The terms of spin 1/2 of g¹¹ with a reversed quadrupole force: a test of Hund's first rule by pair counting

Eleven electrons occupy the 18 states of one l = 4 shell, without spin–orbit coupling. With n_λ the number of pairs of orbital angular momentum λ,
H = 79 n₀ − 100 n₁ − 46 n₂ − 53 n₃ + 23 n₄ + 31 n₅ + 72 n₆ − 2 n₇ − 38 n₈,
scaled and rounded from Coulomb repulsion on a sphere's surface, with the monopole part dropped and the quadrupole part reversed. Bound E, the lowest of the 400 terms of spin 1/2, and compare it with the term that Hund's rules pick.

After allowing for any numerical error, bounds are rounded outwards (lower ones down, upper ones up), the certificate's collected terms down, and the distance to Hund's term down. Gaps and percentages come from the printed numbers.

Hund's term ⁸K occurs once and contains the determinant with m = 4, …, −4 up and m = 4, 3 down. That has n₀ = 2/9, n₁ = 11/3, n₂ = 10/9, n₃ = 77/9, n₄ = 2, n₅ = 121/9, n₆ = 26/9, n₇ = 58/3 and n₈ = 34/9, so E(⁸K) ≈ −365.11. Likewise m = 4, 3, 2, 1, 0, −1 up and m = 4, 3, 2, 1, 0 down is a ²Y state with n₀ = 2/9, n₁ = 2, n₂ = 10/9, n₃ = 179/33, n₄ ≈ 2.59, n₅ = 425/39, n₆ = 481/99, n₇ ≈ 19.18 and n₈ ≈ 8.71, so, from the unrounded numbers, E ≤ −143.2.

Minimizing ⟨H⟩ over mean n_λ ≥ 0, under conditions that every state obeys, bounds E from below. Of the 55 pairs, spin 1/2 makes Y = n₁ + n₃ + n₅ + n₇ = S(S + 1)/2 + 3·11·9/8 = 75/2 triplets. So E ≥ −4555.0, at n₁ = 75/2 and n₂ = 35/2. The squares of the charge and spin multipoles of rank k ≤ 8 can't be negative: G_k = 11 + 2 Σ R_k n_λ ≥ 0 and G′_k = 33 + 2 (Σ_(λ odd) − 3 Σ_(λ even)) R_k n_λ ≥ 0, with the 6j symbol R_k = 9(−1)^λ{4 4 λ; 4 4 k}. The seven holes form pairs too. In a channel of w = 2λ + 1 (singlet) or 3(2λ + 1) (triplet) states, reordering the operators counts h_λ = n_λ + w(1 − 2·11/18) ≥ 0 of them, so n₀ ≥ 2/9, n₁ ≥ 2, n₂ ≥ 10/9, n₃ ≥ 14/3, n₄ ≥ 2, n₅ ≥ 22/3, n₆ ≥ 26/9, n₇ ≥ 10 and n₈ ≥ 34/9. With v particles unpaired (the seniority), the quasi-spin Casimir gives n₀ = (11 − v)(9 − v)/36. The levels divide into 1 with v = 1, 19 with v = 3, 116 with v = 5 and 264 with v = 7, so n₀ ≤ 20/9.

Each step imposes the violated condition that raises the bound most. Only the closest runners-up are named, and bounds come from the unrounded minima.
1. G₈ = 11 + (24310 n₀ − 19448 n₁ + 12376 n₂ − 6188 n₃ + 2380 n₄ − 680 n₅ + 136 n₆ − 17 n₇ + n₈)/12155 is −31.2 there. Imposing G₈ ≥ 0 gives E ≥ −3211.6, at n₁ = 107/12, n₂ = 35/2 and n₃ = 343/12. In its place, G₁ (which was −90) would give −3244.5, G′₈ (which was −80) would give −3251.6 and n₇ ≥ 10 would give −3575.0.
2. G₁ = 11 − (20 n₀ + 19 n₁ + 17 n₂ + 14 n₃ + 10 n₄ + 5 n₅ − n₆ − 8 n₇ − 16 n₈)/10 is −75.7 there. Imposing G₁ ≥ 0 gives E ≥ −2148.1, at n₂ ≈ 2.79, n₃ ≈ 27.17, n₇ ≈ 10.33 and n₈ ≈ 14.71. In its place, G′₈ (which was −49) would give −2435.5, n₅ ≥ 22/3 would give −2738.8 and n₆ ≥ 26/9 would give −2745.4.
3. Imposing n₅ ≥ 22/3 gives E ≥ −1754.4, at n₂ ≈ 1.78, n₃ ≈ 24.35, n₅ = 22/3, n₇ ≈ 5.81 and n₈ ≈ 15.72. In its place, n₆ ≥ 26/9 would give −1769.6.
4. G′₂ = 33 − (4620 n₀ − 1309 n₁ + 2649 n₂ − 334 n₃ − 690 n₄ + 665 n₅ − 2373 n₆ + 392 n₇ + 2352 n₈)/770 is −19.9 there. Imposing G′₂ ≥ 0 gives E ≥ −1309.8, at n₂ ≈ 1.10, n₃ ≈ 23.06, n₅ = 22/3, n₆ ≈ 3.39, n₇ ≈ 7.10 and n₈ ≈ 13.00. In its place, n₆ ≥ 26/9 would give −1375.9.
5. Imposing n₀ ≥ 2/9 gives E ≥ −1281.3, at n₀ = 2/9, n₂ ≈ 0.736, n₃ ≈ 23.21, n₅ = 22/3, n₆ ≈ 3.46, n₇ ≈ 6.96 and n₈ ≈ 13.09. In its place, n₄ ≥ 2 would give −1291.4.
6. Imposing n₄ ≥ 2 gives E ≥ −1263.0, at n₀ = 2/9, n₂ ≈ 0.09185, n₃ ≈ 22.657, n₄ = 2, n₅ = 22/3, n₆ ≈ 2.212, n₇ ≈ 7.509 and n₈ ≈ 12.974. In its place, G′₁ (which was −56) would give −1276.0.
7. Imposing n₆ ≥ 26/9 gives E ≥ −1174.1, at n₀ = 2/9, n₁ ≈ 0.0805, n₃ ≈ 22.23, n₄ = 2, n₅ = 22/3, n₆ = 26/9, n₇ ≈ 7.85 and n₈ = 223/18. In its place, G′₁ (which was −52) would give −1258.2.
8. G′₁ = 33 + (60 n₀ − 19 n₁ + 51 n₂ − 14 n₃ + 30 n₄ − 5 n₅ − 3 n₆ + 8 n₇ − 48 n₈)/10 is −48.7 there. Imposing G′₁ ≥ 0 gives E ≥ −1159.7, at n₀ = 2/9, n₁ ≈ 6.81, n₂ = 365/99, n₃ ≈ 8.45, n₄ = 2, n₅ = 22/3, n₆ = 26/9, n₇ ≈ 14.91 and n₈ ≈ 8.70. In its place, G₄ (which was −7.9) would give −1165.0.
9. G₃ = 11 − (770 n₀ + 539 n₁ + 167 n₂ − 191 n₃ − 365 n₄ − 245 n₅ + 119 n₆ + 392 n₇ − 196 n₈)/385 is −1.5 there. Imposing G₃ ≥ 0 gives E ≥ −1136.6, at n₀ = 2/9, n₁ ≈ 6.15, n₂ = 365/99, n₃ ≈ 9.25, n₄ = 2, n₅ = 22/3, n₆ = 26/9, n₇ ≈ 14.76 and n₈ ≈ 8.70.
Now all 26 hold. For a certificate, subtract the conditions with rounded multipliers, collect terms, and give all 55 pairs the lowest coefficient:
H ≥ H − 25.023 G₁ − 51.128 h₅ − 149.13 h₀ − 48.623 h₄ − 119.79 h₆ − 9.0382 G′₁ − 15.806 G₃ − 29.544 (Y − 75/2)
≥ 1211.905 − 42.702 n₀ − 42.700 n₁ − 42.700 n₂ − 42.700 n₃ − 42.700 n₄ − 42.700 n₅ − 42.696 n₆ − 42.700 n₇ − 42.701 n₈
≥ 1211.905 − 55·42.702 ≥ −1136.8. The unrounded certificate, which isn't printed, proves the stronger −1136.6.

The best S = 1/2 vector in 728 determinants, with n_λ ≈ 0.51, 4.88, 2.51, 9.06, 3.12, 8.97, 3.60, 14.59, 7.76, gives E ≤ −757.7. Its excess of 379.1 over −1136.8 comes from the certificate's terms (multiplier times value in the unrounded state), led by 119.79·0.710 for h₆ (22%), 51.128·1.64 for h₅ (22%), 48.623·1.12 for h₄ (14%), 15.806·3.21 for G₃ (13%) and 9.0382·5.14 for G′₁ (12%). The other 17% is rounding and smaller terms. The linear program (5 ms) leaves a gap of 97% of 392.5, that vector's distance to ⁸K. For O cubic in the fermion operators, O†O + OO† ≥ 0 has no three-body part. These T1 and T2 conditions (0.1 s) raise the bound to −891.9 (gap 34%).
So −526.8 ≤ E − E(⁸K) ≤ −392.5, with the lower bound from the run with T1 and T2, whose own certificate isn't printed. The trial state proves that ⁸K isn't the ground term.

Lower and upper bounds on the lowest term of each spin, measured from ⁸K:
S | how many | linear program | + T1, T2 | at most
7/2 | 4 | −196.8 | −135.0 | −97.9
5/2 | 58 | −532.0 | −367.6 | −167.0
3/2 | 266 | −725.6 | −484.6 | −334.1
1/2 | 400 | −771.5 | −526.8 | −392.5
These bounds leave S = 3/2 or 1/2 open for the ground state.